Be³⁺ in a harmonic well and in an electric field of 1.5, m = 1: a two-sided bound from Temple's inequality, and the terms that raise the lower bound

An electron moves at distance r from a nucleus of charge 4 fixed at the origin. A harmonic trap centred on the origin has frequency 1 along z and 0 across. An electric field of 1.5 is parallel to z. E is the lowest level with angular momentum 1 about the z axis. In atomic units
  H = −∇²/2 + V, with V = −4/r + 3z/2 + z²/2.
The task is to bound E from both sides, without a basis set. Proved bounds are rounded outwards at each step, starting from unrounded values. The window and the final percentages come from the printed energies, and a number after “at most” is rounded up.

The configurations are |z| ≤ r. The lowest state is unique and has no nodes beyond those that its symmetry forces, so it is χ times a function of r and z, where χ = x + iy. As ∇²χ = 0, ∇²(χf) = χΔf, where Δf = ∇²f + 2∇χ·∇f/χ. Then
  |∇r|² = 1, |∇z|² = 1, ∇r·∇z = z/r, Δr = 4/r, Δz = 0.

Let E₁ be the next level among states of this form, or the start of their continuum if there is none. On these states (H − E)(H − E₁) ≥ 0, as no level lies between. For a trial state with mean ⟨H⟩ < E₁ and variance σ² = ⟨H²⟩ − ⟨H⟩², that gives
  ⟨H⟩ − σ²/(E₁ − ⟨H⟩) ≤ E ≤ ⟨H⟩ (Temple's inequality).
E₁ may be replaced by a proved lower bound that is still above ⟨H⟩, but not by a variational estimate, which is too high. So first bound E₁ from below.

Share the kinetic energy between K = −κ∇²/2 − 4/r and L = −η²∇²/2 + 3z/2 + z²/2, with κ + η² = 1.
Take K first. This is hydrogen-like, with levels −8/(κn²), and among all states with this angular momentum about the axis there is one with n = 2 below those with n = 3. So its two lowest levels are at least K₀ = −2/κ and K₁ = −8/(9κ).
Now take L. This is an oscillator with frequencies 0 across the axis and η along it, whose potential is lowest at −1.125. Motion across the axis is free, so the spectrum is continuous from its lowest point. So its two lowest levels are at least L₀ = 0.5η − 1.125 and L₁ = 0.5η − 1.125.
By Weyl's inequality, E₁ is at least K₁ + L₀ and at least K₀ + L₁. Scan η from 0 to 0.95 in steps of 0.05. Some of the results, including the best, are:
  η | K₁ + L₀ | K₀ + L₁
  0 | −2.014 | −3.125
  0.3 | −1.952 | −3.173
  0.6 | −2.214 | −3.950
  0.9 | −5.354 | −11.202
  0.25 | −1.949 | −3.134
The best is η = 0.25, which proves E₁ ≥ −1.949.

Another way is to use 1/r ≤ 1/ρ, where ρ is the distance from the axis. The motions along and across the axis then separate. Across it, there is a two-dimensional hydrogen-like atom, with levels −8/n², and with this angular momentum the lowest two have n = 3/2 and 5/2, and are −32/9 and −32/25. Along it, there is an oscillator of frequency 1, whose two lowest levels of this symmetry are −0.625 and 0.375. Exciting one or the other gives at least −1.905 or −3.181, which proves E₁ ≥ −3.181.

The better of these is E₁ ≥ −1.949. Now take ψ = χP exp(−S). For any function g,
  H(χg exp(−S)) = χ(Wg + ∇S·∇g − Δg/2) exp(−S), with W = V + ΔS/2 − |∇S|²/2.
The variance is the mean square of Hψ/ψ − ⟨H⟩, the deviation of the local energy. Each round shows how much of it lies in a few regions, but chooses its term by scanning a fixed list of 17 terms for P and 3 for S, with S limited to three terms in all. A constant in a denominator is tried at two values, and the better is used. Terms are ranked by the lower bound that they give, or by ⟨H⟩ if they give none. The best term, one of the next four, the one with the lowest ⟨H⟩ and a few drawn at random are shortlisted and optimized more thoroughly, and the best of them is kept. A large variational calculation, which is no part of the proof, is done first to set the regions and the constants, to measure gains and to judge when to stop.
The tables below are only computed. Those of the shortlists use unrounded values, and leave out near-ties with the best. For each state that is kept, P is optimized again after S is rounded, and ⟨H⟩ and σ² are enclosed by quadrature with rigorous error bounds.

Start with S = 2.2r and P = 1. The local energy is
  W = 0.4/r − 2.42 + 1.5z + 0.5z²,
so its mean and variance follow from those of its terms, which are shown rounded:
  term | mean | covariances with the terms so far
  1/r | 1.10000 | 0.4033
  z | 0.00000 | 0.0000, 0.3099
  z² | 0.30992 | −0.1136, 0.0000, 0.2881
Then ⟨H⟩ ≈ −1.8250 and σ² ≤ 0.789. As ⟨H⟩ is above −1.949, this gives no lower bound yet.

Round 1. Of four regions, which may overlap, those with the most variance are:
  region | probability | share of σ² | mean deviation there
  r < 0.6 | 13% | 6% | 0.36
  r > 2.5 | 2% | 9% | 0.4
  z > 0.2 | 34% | 57% | 0.9
With S = αr, some shortlisted terms for P have these values of ∇S·∇g − Δg/2:
  g = z³: 3αz³/r − 3z
  g = r: α − 2/r
  g = z/(3 + r): αz/(r(3 + r)) + 3z/(r(3 + r)²) − αz/(3 + r)² − z/(3 + r)³
With all the parameters optimized again for each shortlisted term:
  term | its coefficient | ⟨H⟩ | σ² | lower bound
  z³ in P | −0.14 | −1.923 | 0.854 | none
  r² in S | 0.087 | −1.831 | 0.750 | none
  z in S | 0.67 | −2.197 | 0.103 | −2.61
  r in P | 0.74 | −1.830 | 0.760 | none
  z/(3 + r) in P | −2.7 | −2.182 | 0.135 | −2.76
Keep z in S. Rounded, S = 2.05r + 0.67z and P = 1.
Then ⟨H⟩ ≈ −2.1975 and σ² ≤ 0.104. Temple's correction is at most 0.104/0.248 ≤ 0.420, which proves −2.618 ≤ E ≤ −2.197.

Round 2. Of four regions, which may overlap, those with the most variance are:
  region | probability | share of σ² | mean deviation there
  r > 2.5 | 6% | 35% | 0.04
  z < −1.5 | 9% | 26% | 0.10
  z > 0.2 | 12% | 31% | 0.25
With S = αr + βz, some shortlisted terms for P have these values of ∇S·∇g − Δg/2:
  g = 1/(3 + r): 2/(r(3 + r)²) − α/(3 + r)² − βz/(r(3 + r)²) − 1/(3 + r)³
  g = rz: −3z/r + 2αz + βr + βz²/r
  g = r: −2/r + α + βz/r
  g = z⁴: −6z² + 4αz⁴/r + 4βz³
With all the parameters optimized again for each shortlisted term:
  term | its coefficient | ⟨H⟩ | σ² | lower bound
  1/(3 + r) in P | −1.5 | −2.1977 | 0.0924 | −2.569
  z² in S | 0.14 | −2.2267 | 0.0427 | −2.380
  rz in P | 0.033 | −2.2068 | 0.0914 | −2.561
  r in P | 0.49 | −2.1987 | 0.0893 | −2.556
  1/(2 + r + z) in P | −0.93 | −2.2010 | 0.0689 | −2.475
  z⁴ in P | −0.0014 | −2.2044 | 0.0893 | −2.554
Keep z² in S. Rounded, S = 1.9r + 0.8z + 0.13z² and P = 1.
Then ⟨H⟩ ≈ −2.2252 and σ² ≤ 0.0433. Temple's correction is at most 0.0433/0.276 ≤ 0.157, which proves −2.383 ≤ E ≤ −2.225.

Round 3. Of four regions, which may overlap, those with the most variance are:
  region | probability | share of σ² | mean deviation there
  r < 0.6 | 6% | 28% | −0.12
  r > 2.5 | 7% | 17% | −0.12
  z > 0.2 | 10% | 39% | 0.05
With S = αr + βz + γz², some shortlisted terms for P have these values of ∇S·∇g − Δg/2:
  g = rz: −3z/r + 2αz + βr + βz²/r + 2γrz + 2γz³/r
  g = z/(1 + r): αz/(r(1 + r)) + β/(1 + r) + 2γz/(1 + r) + 3z/(r(1 + r)²) − αz/(1 + r)² − βz²/(r(1 + r)²) − 2γz³/(r(1 + r)²) − z/(1 + r)³
  g = z³/r: −3z/r + 4z³/r³ + 2αz³/r² + 3βz²/r − βz⁴/r³ + 6γz³/r − 2γz⁵/r³
  g = r²z: −7z + 3αrz + βr² + 2βz² + 2γr²z + 4γz³
  g = r²z²: −r² − 9z² + 4αrz² + 2βr²z + 2βz³ + 4γr²z² + 4γz⁴
  g = z⁴: −6z² + 4αz⁴/r + 4βz³ + 8γz⁴
With all the parameters optimized again for each shortlisted term:
  term | its coefficient | ⟨H⟩ | σ² | lower bound
  rz in P | −0.19 | −2.2351 | 0.0115 | −2.275
  z/(1 + r) in P | 0.59 | −2.2322 | 0.0182 | −2.296
  z³/r in P | −0.035 | −2.2258 | 0.0422 | −2.378
  r²z in P | −0.064 | −2.2321 | 0.0253 | −2.322
  r²z² in P | −0.0020 | −2.2271 | 0.0411 | −2.375
  1/(1 + r − z) in P | 1.9 | −2.2356 | 0.0130 | −2.281
  z⁴ in P | −0.0029 | −2.2279 | 0.0406 | −2.373
Keep rz in P, although 1/(1 + r − z) in P gives a lower ⟨H⟩. Rounded, S = 1.93r + 0.6z + 0.16z² and P = 1 − 0.2rz.
Then ⟨H⟩ ≈ −2.23568 and σ² ≤ 0.0115. Temple's correction is at most 0.0115/0.286 ≤ 0.0403, which proves −2.2760 ≤ E ≤ −2.2356.

Round 4. Of four regions, which may overlap, those with the most variance are:
  region | probability | share of σ² | mean deviation there
  r > 2.5 | 9% | 35% | −0.03
  z < −1.5 | 10% | 24% | −0.02
  z > 0.2 | 9% | 31% | −0.07
With S = αr + βz + γz², some shortlisted terms for P have these values of ∇S·∇g − Δg/2:
  g = r: −2/r + α + βz/r + 2γz²/r
  g = z³: −3z + 3αz³/r + 3βz² + 6γz³
  g = z²: −1 + 2αz²/r + 2βz + 4γz²
  g = rz²: −r − 4z²/r + 3αz² + 2βrz + βz³/r + 4γrz² + 2γz⁴/r
With all the parameters optimized again for each shortlisted term:
  term | its coefficient | ⟨H⟩ | σ² | lower bound
  r in P | 0.11 | −2.23447 | 0.0106 | −2.2716
  z³ in P | 0.061 | −2.23674 | 0.00689 | −2.2607
  z² in P | 0.14 | −2.23750 | 0.00338 | −2.2492
  rz² in P | 0.089 | −2.23794 | 0.00504 | −2.2554
  z²/(3 + r) in P | 0.50 | −2.23682 | 0.00496 | −2.2541
Keep z² in P, although rz² in P gives a lower ⟨H⟩. Rounded, S = 1.95r + 0.53z + 0.2z² and P = 1 − 0.25rz + 0.14z².
Then ⟨H⟩ ≈ −2.23758 and σ² ≤ 0.00337. Temple's correction is at most 0.00337/0.288 ≤ 0.0118, which proves −2.2494 ≤ E ≤ −2.2375.

Round 5. Of four regions, which may overlap, those with the most variance are:
  region | probability | share of σ² | mean deviation there
  r > 2.5 | 9% | 43% | −0.07
  z < −1.5 | 10% | 19% | −0.050
  z > 0.2 | 9% | 35% | 0.01
With S = αr + βz + γz², some shortlisted terms for P have these values of ∇S·∇g − Δg/2:
  g = r²: −5 + 2αr + 2βz + 4γz²
With all the parameters optimized again for each shortlisted term:
  term | its coefficient | ⟨H⟩ | σ² | lower bound
  1/(1 + r − z) in P | 0.26 | −2.23900 | 0.00115 | −2.2430
  z³/r in P | −0.013 | −2.23745 | 0.00333 | −2.2490
  r² in P | 0.039 | −2.23861 | 0.00152 | −2.2439
  z⁴ in P | 0.0050 | −2.23751 | 0.00333 | −2.2491
Keep 1/(1 + r − z) in P. Rounded, S = 1.86r + 0.66z + 0.237z² and P = 1 − 0.22rz + 0.12z² + 0.27/(1 + r − z).
Then ⟨H⟩ ≈ −2.239021 and σ² ≤ 0.00118. Temple's correction is at most 0.00118/0.290 ≤ 0.00407, which proves −2.24310 ≤ E ≤ −2.23902.
Only five rounds were planned, so stop here.

The window is 0.0041 wide. The large variational calculation gives E ≈ −2.23934 and E₁ ≤ −1.501 (computed). So 92% of the window lies below E, and a better bound on E₁ could cut Temple's correction by at most 61%.